A gap from dropping squares of the density: 6 electrons in 5 orbitals of ethenethiol

Ethenethiol (C₂H₄S, SMILES C=CS, with its heavy atoms numbered from the left). Bond lengths in Å: C1–C2 1.32; C2–H6 1.08. We keep 6 electrons in 5 localized RHF/def2-SVP orbitals, and freeze the other 26. Filled in the mean field: 1 = σ(C2–H6), 2 = π(C1–C2), 3 = p(S). Empty: 4 = π*(C1–C2), 5 = σ*(C2–H6).
H = Σ h_pq E_pq + ½ Σ (pq|rs) (E_pq E_rs − δ_qr E_ps), where E_pq = a†_p↑ a_q↑ + a†_p↓ a_q↓. It is defined by these rounded integrals, in millihartree, with h_pq = h_qp and (pq|rs) = (qp|rs) = (rs|pq). Any others are small, and are set to zero.
h11 = −2609, h22 = −2021, h33 = −1769, h44 = −1779, h55 = −1690, h15 = −201, h23 = −112, h24 = 286, h34 = 70
(11|11) = 706, (11|22) = 368, (11|33) = 238, (11|44) = 400, (11|55) = 645, (22|22) = 453, (22|33) = 227, (22|44) = 459, (22|55) = 367, (33|33) = 461, (33|44) = 244, (33|55) = 234, (44|44) = 491, (44|55) = 400, (55|55) = 645
(12|12) = 17, (13|13) = 1, (14|14) = 25, (15|15) = 153, (23|23) = 6, (24|24) = 133, (25|25) = 11, (34|34) = 18, (35|35) = 1, (45|45) = 19
(11|15) = 9, (11|23) = 20, (11|24) = −113, (11|34) = −29, (22|15) = 73, (22|23) = 1, (22|24) = 1, (22|34) = −41, (33|15) = 28, (33|23) = 9, (33|24) = −40, (33|34) = 43, (44|15) = 89, (44|23) = 3, (44|24) = −11, (44|34) = −43, (55|15) = −1, (55|23) = 19, (55|24) = −110, (55|34) = −29
(12|13) = 3, (12|14) = −20, (12|25) = 11, (12|35) = 2, (12|45) = −15, (13|14) = −3, (13|25) = 2, (13|45) = −2, (14|25) = −14, (14|35) = −2, (14|45) = 19, (15|23) = 6, (15|24) = −37, (15|34) = −9, (23|24) = −24, (23|34) = −1, (24|34) = −5, (25|35) = 2, (25|45) = −14, (35|45) = −2

The aim is a proved window on the lowest singlet level of one symmetry, with a gap that comes from an operator below H whose levels can be written down. The exact low levels and their states were computed first, by diagonalization. No proof relies on them, but they were used to pose the problem, and help to choose the symmetry, where to start, which bounds to try or keep and when to stop. A ket such as |22ud0⟩ is the normalized, spin-adapted configuration with those occupations n1, n2, …, where u and d are single electrons that raise and lower the running spin by ½ (Condon–Shortley phases, creators in orbital order). Numbers are shown rounded, so 0.00 need not be exactly zero, and bounds are rounded outwards. Any number whose inputs aren't all shown comes from unrounded values, and a list of the lowest or largest may stop within a tie.

Setting up
Every term of H conserves the parity of n1 + n5. E₁ ≤ E₂ ≤ … are the levels of H on the 28 singlet configurations of 6 electrons with n1 + n5 even.
Measure energies from ⟨22200|H|22200⟩ = 2h11 + 2h22 + 2h33 + (11|11) + (22|22) + (33|33) + 4(11|22) + 4(11|33) + 4(22|33) − 2(12|12) − 2(13|13) − 2(23|23) = −2·2609 − 2·2021 − 2·1769 + 706 + 453 + 461 + 4·368 + 4·238 + 4·227 − 2·17 − 2 − 2·6 = −7894. The mean field of |22200⟩, F_pq = h_pq + Σ_r n_r [(pq|rr) − ½(pr|rq)], has F11 = −709, F22 = −401, F33 = −385, F44 = 251, F55 = 637 and F23 = −65, with the rest at most 2 in size.
The lowest diagonal energies:
  |22200⟩ at 0
  ⟨22ud0|H|22ud0⟩ = F44 − F33 − (33|44) + 2(34|34) = 251 + 385 − 244 + 2·18 = 428 (p(S) → π*)
  ⟨2u2d0|H|2u2d0⟩ = F44 − F22 − (22|44) + 2(24|24) = 251 + 401 − 459 + 2·133 = 459 (π → π*)
  ⟨20220|H|20220⟩ = 2F44 − 2F22 + (22|22) + (44|44) − 4(22|44) + 2(24|24) = 2·251 + 2·401 + 453 + 491 − 4·459 + 2·133 = 678 (π² → π*²)
  |2ud20⟩ at 757, |u220d⟩ at 1007

A trial state for E₁
Let ψ be the normalized lowest state in a trial space of selected configurations, with the mean μ (an upper bound), the residual r = (H − μ)ψ and the variance σ² = |r|². Select |22200⟩. Then μ = 0.0 and σ² = 46700. Adding a configuration f, with residual r and Δ = H_ff − μ, should lower μ by the second-order gain √(Δ²/4 + r²) − Δ/2 ≈ r²/Δ. Each addition cancels its share of σ², but brings new residuals.
Candidates to add:
  |20220⟩: r = 133, Δ = 678, gain 25, share 38%
  |uu2dd⟩: r = −40, Δ = 1342, gain 1.2, share 3%
  |ud2ud⟩: r = 51, Δ = 1092, gain 2.4, share 6%
  |02202⟩ (σ² → σ*²): r = 153, Δ = 1769, gain 13, share 50%
Add |20220⟩ and |02202⟩, the best two of these for μ. Then μ = −37.67 and σ² = 5790. If the first level is E and the second is at least β > μ, then ⟨(H − E)(H − β)⟩ ≥ 0 gives Temple's bound E ≥ μ − σ²/(β − μ), whose last term is the loss.

Dropping every square
For any occupations ν, put ρ_pp = n_p − ν_p and, for p < q, ρ_pq = E_pq + E_qp. With a and b running over these pairs, H = c + Σ u_a ρ_a + W, where W = ½ Σ (a|b) ρ_a ρ_b and u_pq = h_pq + Σ_r [ν_r (pq|rr) − ½(pr|rq)]. Any part of W with a positive definite matrix is a sum of squares and can be dropped, as in Onsager's argument.
Take ν from |22200⟩, so that u_pq = F_pq + ½ Σ_r (ν_r − 1)(pr|rq):
  u11 = −709 + ½(706 + 17 + 1 − 25 − 153) = −436
  u22 = −401 + ½(17 + 453 + 6 − 133 − 11) = −235
  u33 = −385 + ½(1 + 6 + 461 − 18 − 1) = −160.5
  u44 = 251 + ½(25 + 133 + 18 − 491 − 19) = 84
  u55 = 637 + ½(153 + 11 + 1 − 19 − 645) = 387.5
  u34 = 0 + ½(−3 − 24 + 43 + 43 + 2) = 30.5
  u23 = −57, u24 = 4.5
There W has the mean ½ Σ (pq|pq)⟨ρ_pq²⟩ = 25 + 153 + 133 + 11 + 18 + 1 = 341, so c = −341. The rounded matrix (a|b) is positive definite, by an exact check, once 0.5 is added to each (pq|pq) with p < q. As ρ_pq² ≤ 4, this shows that W ≥ −½·0.5·4·10 = −10. That leaves the one-electron operator 1312 + Σ u_pq E_pq. Rotating the orbitals within each symmetry to diagonalize u turns its diagonal into −436.0, −266.8, −132.4, 87.8 and 387.5. The lowest fillings in this sector:
  22200, one singlet: 1312 − 2·436.0 − 2·266.8 − 2·132.44 = −358.5
  22110, one singlet: −358.5 + 132.4 + 87.8 = −138.3
  21210, one singlet: −358.5 + 266.8 + 87.8 = −3.9
So E₁ ≥ −359 and E₂ ≥ −139. With β = −139, which isn't above μ, there's no bound yet.

Keeping squares within bonds
To keep more, split the orbitals into pieces, and keep back from W some squares within single pieces. Borrow ½ε ρ_pq² for each pair across pieces, with ε the least whole number that makes the rest positive definite given Σ ρ_pp = 0. For such a pair u ρ_pq − ½ε ρ_pq² ≥ −(|u| + ε) m, where m can be n_p + n_q, 2 or 4 − n_p − n_q, and we take these for ν_p + ν_q below, at and above 2. What remains is a sum of independent pieces, whose levels add.
The pieces are (1,5), (2,4) and orbital 3. With nothing kept, ε = 1 and level 2 is β = −226, with three electrons in (2,4) and one electron in orbital 3. Each round scans a grid of multiples for each square, and a grid of changes to all of them at once. Each row is the best of one scan.
Changing these multiples of squares, with any others as they were (a negative one is borrowed):
  40ρ15²: ε = 1, β = −149
  10ρ24²: ε = 1, β = −216
  −100(ρ11 + ρ55)²: ε = 1, β = −226
  10(ρ22 + ρ44)²: ε = 1, β = −216
  50ρ33²: ε = 4, β = −209
  15ρ15², 15ρ24², 10(ρ11 + ρ55)², 10(ρ22 + ρ44)² and 10ρ33²: ε = 2, β = −172
Keep 40ρ15². Level 2 then has three electrons in (2,4) and one electron in orbital 3. Another round finds nothing worth keeping.
Keeping 40ρ15², an exact check allows ε = 1. The pairs across pieces take c to −410 and the u_pp to −434, −176, −101.5, 83 and 386.5. Each piece's levels, for 0, 1, 2, … electrons:
  (1,5): 868; 474, 1294.5; singlets 76, 980.5, 1725 and triplet 820.5; 426.5, 1247; 773
  (2,4): 352; 176, 435; singlets −0.2, 259, 518 and triplet 259; 83, 342; 166
  orbital 3: 203; 101.5; 0
The lowest sums that can be a singlet:
  nothing excited: −410 + 76.11 − 0.16 + 0 = −334.05
  three electrons in (2,4) and one electron in orbital 3: −410 + 76 + 83 + 101.5 = −149.5
  the second singlet of (2,4): −410 + 76.1 + 259 + 0 = −74.9
So E₁ ≥ −335 and E₂ ≥ −150. With β = −150, which isn't above μ, there's no bound yet.

Keeping the Coulomb terms
For a diagonal bound, keep back C = ½κ Σ (pp|qq) ρ_pp ρ_qq − ½η Σ ρ_pp² from W, and borrow ½ε ρ_pq² for each p < q, with ε large enough that the rest is positive definite given Σ ρ_pp = 0. Since ρ_pq is at most m = 2 − |n_p + n_q − 2| in size, H is at least the diagonal B = c + Σ u_pp ρ_pp + C − Σ |u_pq| m − ½ε Σ m². Scan 21 pairs of κ and η. With β for level 2 of B, these rows have the best pair and some others:
  κ = 0 and η = 0: ε = 0.5, β = −223.5
  κ = 0.5 and η = 0: ε = 24, β = −328
  κ = 0.8 and η = 0: ε = 193.5, β = −2106
  κ = 1 and η = 5: ε = 3443, β = −47462.5
  κ = 1 and η = 10: ε = 1667.5, β = −22615.5
  κ = 1 and η = 20: ε = 780, β = −10210.5
  κ = 1 and η = 40: ε = 336, β = −4034.5
With κ = 0 and η = 0, an exact check allows ε = 0.5, and B is lowest in this sector for these occupations:
  22200, one singlet: −341 + 0 + 0 − 70 − 6 = −417
  22110, one singlet: −341 + 244.5 + 0 − 122.5 − 4.5 = −223.5
  21210, one singlet: −341 + 319 + 0 − 96.5 − 4.5 = −123
So E₁ ≥ −417 and E₂ ≥ −224. With β = −224, which isn't above μ, there's no bound yet.

Giving the squares back to the lowest configurations
On |22200⟩, |22ud0⟩, |2u2d0⟩, |22020⟩, |2ud20⟩ and |20220⟩, B is −417, −223.5, −123, −33, 69 and 168, whereas H_ff is 0, 428, 459, 1284, 757 and 678. On the rest, B ≥ 407. Of six such sets of lowest configurations that were tried, this one best combines a wide gap with a small matrix.
Let i and j run over a model space, and on the span of the other configurations let H be at least a diagonal matrix with entries b_f > e. Completing the square in their amplitudes folds them into the effective Hamiltonian M_ij = H_ij − Σ_f H_if H_fj/(b_f − e) (Löwdin's partitioning). As H − e has no more negative eigenvalues than M − e, and M falls as e rises, level k is at least the lesser of e and M's k-th eigenvalue.
Fold into |22200⟩, |22ud0⟩, |2u2d0⟩, |22020⟩, |2ud20⟩ and |20220⟩, with b_f = B_f and e = 325. This e is a round value near the best one, which was found numerically. The largest terms:
  |u220d⟩: couplings −1.4, −16, −59, 0, 0, 0; H_ff = 1007, b_f − e = 83
  |u2udd⟩: couplings −12, 50, −4.9, −16, 45, 0; H_ff = 1372.5, b_f − e = 272.5
  |u202d⟩: couplings 0, −16, 0, 144, 10, 0; H_ff = 2305, b_f − e = 467
  |02202⟩: couplings 153, 0, 0, 0, 0, 0; H_ff = 1769, b_f − e = 905
  |02ud2⟩: couplings 0, 153, 0, 0, 0, 0; H_ff = 2211, b_f − e = 1098.5
  |02022⟩: couplings 0, 0, 0, 153, 0, 0; H_ff = 3081, b_f − e = 1289
  |0u2d2⟩: couplings 0, 0, 153, 0, 0, 0; H_ff = 2230, b_f − e = 1199
Then:
  M11 = 0 − 153²/905 − 51²/373 − 40²/373 − … = −40
  M22 = 428 − 153²/1098.5 − 56²/272.5 − 50²/272.5 − … = 378
  M33 = 459 − 59²/83 − 153²/1199 − 60²/668 − … = 388
  M44 = 1284 − 144²/467 − 153²/1289 − 19²/301 − … = 1218
  M25 = −32 − 50·45/272.5 − 28·83/565 − 36·33/565 + … = −48
M's lower triangle:
  |22200⟩: −40
  |22ud0⟩: 3, 377.7
  |2u2d0⟩: 3, 41.9, 387.6
  |22020⟩: 17, −113, 1, 1218
  |2ud20⟩: 11, −48, −22.2, −91, 716
  |20220⟩: 124, 32, −10, 6, −78, 648
Its lowest eigenvalues are −63, 326, 409.5, 614 and 773. So E₂ ≥ 325. With β = 325, E₁ ≥ −37.67 − 5790/363 = −53.7.

Improving the trial state for E₁
Candidates to add:
  |22020⟩: r = 0.980·18 − 0.182·6 = 16.5, Δ = 1322, gain 0.21, share 5%
  |2ud20⟩: r = 0.182·77.8 + 0.980·7.1 = 21.1, Δ = 795, gain 0.56, share 8%
  |uu2dd⟩ (σ π → π* σ*): r = −0.980·40 + 0.18·64 + 0.083·64 = −22, Δ = 1380, gain 0.35, share 8%
  |ud2ud⟩: r = 0.980·51 − 0.18·7 − 0.083·7 = 48, Δ = 1130, gain 2.0, share 40%
  |02220⟩: r = 0.9798·25 − 0.182·17 − 0.083·19 = 19.82, Δ = 1605, gain 0.245, share 7%
  |00222⟩ (σ² π² → π*² σ*²): r = −0.18·153 − 0.083·133 = −39, Δ = 2489, gain 0.61, share 26%
Add all but |22020⟩ and |uu2dd⟩, the best four of these for the window. Then μ = −41.25 and σ² = 982. So E₁ ≥ −41.246 − 982/366 = −43.93. Choosing by gain gives μ = −41.11, σ² = 1231, E₁ ≥ −44.48. From here, aim for a window of at most 1 on E₁.
The largest |r| are 19 on |22020⟩, 14 on |uu2dd⟩ and 12 on |u2udd⟩. Totals above each cut:
  above 10: three configurations, gain 0.50, share 70%
  above 5: nine configurations, gain 0.77, share 96%
  above 1: 13 configurations, gain 0.79, share 99.8%
This step's goal is to bring the window on E₁ below 0.92. Of the cuts on |r| that were tried (10 and 5), take the highest that meets the goal. Add all above 10, which takes the trial space from seven to 10 configurations. Then μ = −41.75 and σ² = 294. So E₁ ≥ −41.746 − 294/367 = −42.55.

Result
So E₁ lies in [−42.55, −41.74], a window of 0.81. Diagonalization gives E₁ = −42.001 and E₂ = 354 (computed).
Temple's loss with each β, for the states with σ² = 5790 and 294:
  no squares kept, β = −139: no bound
  squares within bonds, β = −150: no bound
  Coulomb terms, β = −224: no bound
  folding, β = 325: 16 and 0.80
  the exact E₂, β = 354: 15 and 0.74

A second case: 7 electrons in a doublet, with the same Hamiltonian

The aim is a proved window on the lowest doublet level of one symmetry, with a gap that comes from an operator below H whose levels can be written down. Again the exact levels and states were used to pose the problem, and help to choose the symmetry, where to start, which bounds to try or keep and when to stop.

Setting up
Every term of H conserves the parity of n1 + n5. E₁ ≤ E₂ ≤ … are the levels of H on the 20 doublet configurations of 7 electrons with n1 + n5 even.
Measure energies from ⟨222u0|H|222u0⟩ = −7643. The mean field of |222u0⟩ has F11 = −321.5, F22 = −8.5, F33 = −150, F44 = 496.5, F55 = 1027.5, F15 = 78.5, F23 = −59.5 and F34 = −21.5, with the rest at most 3.5 in size.
The lowest diagonal energies:
  |222u0⟩ at 0
  ⟨2u220|H|2u220⟩ = F44 − F22 + ½(44|44) − (22|44) + ½(24|24) = 496.5 + 8.5 + ½·491 − 459 + ½·133 = 358 (π → π*)
  ⟨22u20|H|22u20⟩ = F44 − F33 + ½(44|44) − (33|44) + ½(34|34) = 496.5 + 150 + ½·491 − 244 + ½·18 = 657 (p(S) → π*)
  ⟨u22du|H|u22du⟩ = F55 − F11 − (11|55) + 1.5(14|14) + ½(15|15) = 1027.5 + 321.5 − 645 + 1.5·25 + ½·153 = 818 (σ → σ*)
  |u22ud⟩ at 940, |ud22u⟩ at 1165

A trial state for E₁
Select |222u0⟩. Then μ = 0.0 and σ² = 40800.
Candidates to add:
  |22u20⟩: r = 43, Δ = 657, gain 2.8, share 5%
  |u22ud⟩: r = −107.8, Δ = 940, gain 12, share 28.5%
  |u22du⟩: r = −35, Δ = 818, gain 1.5, share 3%
  |022u2⟩ (σ² → σ*²): r = 153, Δ = 1775, gain 13, share 57%
Add |22u20⟩, |u22ud⟩ and |022u2⟩, the best three of these for μ. Then μ = −26.3 and σ² = 2650.

Dropping every square
Take ν from |222u0⟩, so that u_pq = F_pq + ½ Σ_r (ν_r − 1)(pr|rq):
  u11 = −321.5 + ½(706 + 17 + 1 − 153) = −36
  u22 = −8.5 + ½(17 + 453 + 6 − 11) = 224
  u33 = −150 + ½(1 + 6 + 461 − 1) = 83.5
  u44 = 496.5 + ½(25 + 133 + 18 − 19) = 575
  u55 = 1027.5 + ½(153 + 11 + 1 − 645) = 787.5
  u15 = 89, u23 = −54, u24 = −6.5, u34 = −12.5
There W has the mean ½ Σ (pq|pq)⟨ρ_pq²⟩ = ½·25 + 153 + ½·133 + 11 + ½·18 + 1 + ½·19 = 262.5, so c = −262.5. The rounded matrix (a|b) is positive definite, by an exact check, once 0.5 is added to each (pq|pq) with p < q. As ρ_pq² ≤ 4, this shows that W ≥ −½·0.5·4·10 = −10. That leaves the one-electron operator −1390.5 + Σ u_pq E_pq. Rotating the orbitals within each symmetry to diagonalize u turns its diagonal into −45.5, 242.3, 64.8, 575.4 and 797.0. The lowest fillings in this sector:
  22210, one doublet: −1390.5 − 2·45.5 + 2·242.3 + 2·64.8 + 575.4 = −291.9
  21220, one doublet: −291.91 − 242.34 + 575.39 = 41.1
  22120, one doublet: −291.9 − 64.8 + 575.4 = 218.7
So E₁ ≥ −292 and E₂ ≥ 41. With β = 41, E₁ ≥ −26.3 − 2654/67.3 = −65.8.

Keeping the Coulomb terms
Scan 21 pairs of κ and η. With β for level 2 of B, these rows have the best pair and some others:
  κ = 0 and η = 0: ε = 0.5, β = −154
  κ = 0.5 and η = 0: ε = 24, β = −335.5
  κ = 0.8 and η = 0: ε = 193.5, β = −1688
  κ = 1 and η = 5: ε = 3443, β = −30597.5
  κ = 1 and η = 10: ε = 1667.5, β = −14623
  κ = 1 and η = 20: ε = 780, β = −6645.5
  κ = 1 and η = 40: ε = 336, β = −2865
With κ = 0 and η = 0, an exact check allows ε = 0.5, and B is lowest in this sector for these occupations:
  22210, one doublet: −262.5 + 0 + 0 − 197 − 4 = −463.5
  21220, one doublet: −262.5 + 351 + 0 − 238.5 − 4 = −154
  22120, one doublet: −262.5 + 491.5 + 0 − 244.5 − 4 = −19.5
So E₁ ≥ −464 and E₂ ≥ −154. With β = −154, which isn't above μ, there's no bound yet.
Keeping squares within bonds was also tried, and gives β = −29 (computed), so it isn't used. Treating the lowest few configurations exactly was also tried, and gives β = 281 in the best try (computed), but the simpler bounds above are kept.

Improving the trial state for E₁
Candidates to add:
  |2u202⟩: r = 0.990·14 + 0.104·18.4 − 0.080·20 = 14.2, Δ = 1372, gain 0.15, share 8%
  |202u2⟩: r = 0.990·11 + 0.104·13 − 0.080·17 = 10.9, Δ = 1750, gain 0.068, share 4%
  |u22du⟩: r = −0.990·35 + 0.10·116 + 0.080·69 + 0.061·7.8 = −17, Δ = 844, gain 0.34, share 11%
  |u2u2d⟩: r = 0.061·159 − 0.990·8.57 + 0.104·43 + 0.080·11 = 6.6, Δ = 1624, gain 0.027, share 2%
  |uu22d⟩ (σ π → π* σ*): r = −0.990·28 + 0.080·45 + 0.10·5 − 0.061·4.9 = −24, Δ = 1321, gain 0.44, share 22%
  |ud22u⟩: r = −0.990·36 + 0.10·12 + 0.080·4.9 − 0.061·5.7 = −34.4, Δ = 1191, gain 0.99, share 45%
  |02u22⟩: r = −0.061·153 − 0.080·44 − 0.10·11 = −14, Δ = 2472, gain 0.079, share 7%
Add all but |202u2⟩ and |u2u2d⟩, the best five of these for the window. Then μ = −28.2 and σ² = 325. So E₁ ≥ −28.23 − 325/69.2 = −33.0.

Result
So E₁ lies in [−33, −28.2], a window of 4.8. Diagonalization gives E₁ = −28.42 and E₂ = 317 (computed).
Temple's loss with each β, for the states with σ² = 2650 and 325:
  no squares kept, β = 41: 39 and 4.7
  Coulomb terms, β = −154: no bound
  the exact E₂, β = 317: 7.7 and 0.94